Two electrons on a ring with a barrier

Two electrons (ħ = m = 1) move in the continuum on a ring of circumference 16, with −8 ≤ x ≤ 8, in the potential v(x) = 0.2χ[−0.25, 0.25], where χ is 1 on its interval and 0 elsewhere. They have the softened Coulomb repulsion w(r) = 1/√(r² + 0.0625) along the chord r = (16/π)|sin(πΔx/16)|. E is the lowest singlet without flux. What does a flux Φ of half a quantum do?

Bounds, including those on w and one-electron levels, are rounded outwards (lower ones down, upper ones up). Gaps come from the printed numbers.

The lowest one-electron levels are:
Φ | orbital | free wavenumber | energy to first order in v | certified at least
0 | 1 | 0 | 0 + 0.006 | 0.004
0 | 2, 3 | ±(1/8)π | 0.077 + 0.006 ± 0.006 | 0.077, 0.089
½ | 1, 2 | ±(1/16)π | 0.019 + 0.006 ± 0.006 | 0.019, 0.030
Dropping w gives E ≥ 2 × 0.004 = 0.008, and w ≥ w(16/π) ≥ 0.196 raises that to 0.204.

A preliminary trial state gives E ≤ 0.29. Bazley's inequality w ≥ P[P(w + c)⁻¹P]⁻¹P − c holds for any projection P and shift c > 0. If P keeps the orbital products with energy under the cutoff 0.29 + c, all others stay at or above 0.29, and a finite matrix gives the bound. For the orbitals (1,1) alone, ⟨w⟩ ≈ 0.561 would become 1/2.325 − 0.1 ≈ 0.330 at c = 0.1. The cutoff 0.39 keeps nine singlets and gives 0.282. The best trial state's main configurations in the first eight orbitals have these uncertified weights.
orbitals | energy | in that matrix's lowest state | in the best trial state
(1,1) | 2 × 0.004 = 0.008 | 0.6936 | 0.6895
(2,2) | 2 × 0.077 = 0.154 | 0.1743 | 0.1765
(3,3) | 2 × 0.089 = 0.178 | 0.1134 | 0.1151
(1,3) | 0.004 + 0.089 = 0.093 | 0.0186 | 0.0187
all others | – | 0.0001 | 0.0002

Rayleigh–Ritz gives upper bounds, and gaps are relative to w's effect, 0.275.
c | cutoff | states | lower | upper | gap | time
0.1 | 0.39 | 9 | 0.28256 | 0.28282 | 0.095% | 40 ms
1 | 1.29 | 27 | 0.28265 | 0.28280 | 0.055% | 50 ms
3 | 3.29 | 73 | 0.282695 | 0.282738 | 0.016% | 50 ms
10 | 10.29 | 219 | 0.2827117 | 0.2827179 | 0.0023% | 0.10 s
At the fixed cutoff 3.29, c = 0.15 gives 0.282628, c = 1.5 gives 0.282677, c = 3 gives 0.282695 and c = 3.3 gives only the omitted states' 3.29 − 3.3 = −0.01. Altogether 0.2827117 ≤ E ≤ 0.2827179.

The same method encloses the other states.
state | bound without w | main orbitals and weight | lower | upper | minus E
lowest triplet at Φ = 0 | 0.081 | (1,2), 97% | 0.3147544 | 0.3147573 | [0.0320365, 0.0320456]
lowest singlet at Φ = ½ | 0.038 | (1,1), 38% | 0.3142245 | 0.3142299 | [0.0315066, 0.0315182]
lowest triplet at Φ = ½ | 0.049 | (1,2), 97% | 0.2832866 | 0.2832901 | [0.0005687, 0.0005784]
The flux raises the ground state by between 0.0005687 and 0.0005784. The ground state is a singlet at Φ = 0 and a triplet at Φ = ½.

Other repulsions give:
w | ground state at Φ = 0 | at Φ = ½ | shift
0.1/√(r² + 0.0625) | singlet [0.05491, 0.05492] | triplet [0.07405, 0.07406] | [0.01913, 0.01915]
0.25/√(r² + 0.0625) | singlet [0.10213, 0.10214] | triplet [0.11029, 0.11031] | [0.00815, 0.00818]
0.5/√(r² + 0.0625) | singlet [0.16638, 0.16639] | triplet [0.16918, 0.16920] | [0.00279, 0.00282]
1.5/√(r² + 0.0625) | singlet [0.39424, 0.39425] | triplet [0.39441, 0.39442] | [0.00016, 0.00018]